An electron and a repulsive charge in a hard sphere with an electric field and a magnetic field

In atomic units and without spin, H = ½(p + A)² + 1/r + z, with A = ½(−y, x, 0), in the continuum ball r < 2, with ψ = 0 at its wall. Enclose E, the lowest level with L_z = 0. Levels are counted within that sector.

Bounds are rounded outwards (lower ones and floors down, upper ones up). Gaps come from the printed numbers.

Split off U = z + 0.125(x² + y²), which is at least −2 in the ball. The rest, including ½L_z, separates, and local energies bound its first levels:
level | orbital | at least | with U = −2
1 | 1s | 2.363 | 0.363
2 | 2p | 3.430 | 1.430
3 | 3d | 4.961 | 2.961
4 | 2s | 6.433 | 4.433

Try f = (2 − r)Y(0, 0), where Y(ℓ, m) are normalized spherical harmonics with Condon–Shortley signs.
  zY(0, 0) = r[(√3/3)Y(1, 0)], and ⟨r⟩ = 1.
  (x² + y²)Y(0, 0) = r²[(2/3)Y(0, 0) − (2√5/15)Y(2, 0)], and ⟨r²⟩ = 8/7.
With ⟨½p²⟩ = 5/4 and ⟨1/r⟩ = 5/4, E ≤ 1.25 + 1.25 + 2/21 ≤ 2.596, and the variance is 2.203. Temple's bound E ≥ ⟨H⟩ − variance/(ρ − ⟨H⟩) needs a floor ρ under level 2 but above ⟨H⟩, and 1.430 is too low.

To raise it, replace U by sU − 2(1 − s), so that every level rises with s. A floor ρ for one level then stays valid at larger s. There, each negative root of (H − ρ)v = μ(H − ρ)²v in a basis gives a floor ρ + 1/μ for one of the levels below (Lehmann). With 105 polynomials, and each s chosen beforehand from their Ritz values:
s | floor used | new floors, from level 1 | seconds, given the matrices
0.65 | 4.433 for level 4 | 1.569, 2.817, 4.336 | 0.004
1 | 4.336 for level 3 | 2.108, 3.569 | 0.004
With ρ = 3.569 as the floor for level 2, the single function f gives about 2.5952 − 2.203/0.9738, so E ≥ 0.3. Three orthogonal functions, each normalized, do better:
function | row of H | row of H² | coefficient
(2 − r)Y(0, 0) | 2.5952, −0.5984, 0.6172 | 8.938, −9.149, 3.613 | 5
(2 − r)(r − 1)Y(0, 0) | −0.5984, 7.1111, 0.4082 | −9.149, 74.512, 4.089 | 1
r(2 − r)Y(1, 0) | 0.6172, 0.4082, 3.5833 | 3.613, 4.089, 15.637 | −2
That mixture has ⟨H⟩ ≈ 66.3635/30 ≈ 2.2121, ⟨H²⟩ ≈ 180.404/30 ≈ 6.013 and variance 1.12, so 1.38 ≤ E ≤ 2.22.

Lehmann's lower bound is Temple's for the best mixture. Here it and Ritz's upper bound use polynomials in r, x, y and z that vanish at the wall, and Δ ≈ 1.46 is the distance to level 2.
degree | functions | Lehmann from 3.569 | Ritz | gap/Δ | seconds, given the matrices
1 | 1 | 0.3 | 2.6 | 1.6 | 0.002
2 | 3 | 1.45 | 2.20 | 0.51 | 0.003
3 | 6 | 2.074 | 2.129 | 0.038 | 0.003
4 | 10 | 2.1036 | 2.1094 | 0.0040 | 0.003
5 | 15 | 2.10781 | 2.10828 | 3.2e-4 | 0.003
7 | 28 | 2.1081859 | 2.1081893 | 2.3e-6 | 0.003
9 | 45 | 2.108189060 | 2.108189071 | 7.5e-9 | 0.004
The first floor, 1.430, is below E itself.

The best function has ⟨z⟩ ≈ −0.634 (f has 0) and ⟨x² + y²⟩ ≈ 0.734 (f has 0.762), and its largest weights are 0.75917 on Y(0, 0), 0.22416 on Y(1, 0), 0.01608 on Y(2, 0), 5.7e-4 on Y(3, 0) and 1.3e-5 on Y(4, 0) (uncertified).

Scaling the applied fields:
factor | steps in s | level 2's floor before | after | lower | upper
0.1 | 1 | 3.230 | 3.432 | 2.36073 | 2.36074
0.3 | 1 | 2.830 | 3.446 | 2.33743 | 2.33744
0.7 | 1 | 2.030 | 3.432 | 2.22982 | 2.22983
1 | 2 | 1.430 | 3.569 | 2.10818 | 2.10819
1.3 | 2 | 0.830 | 3.634 | 1.96191 | 1.96192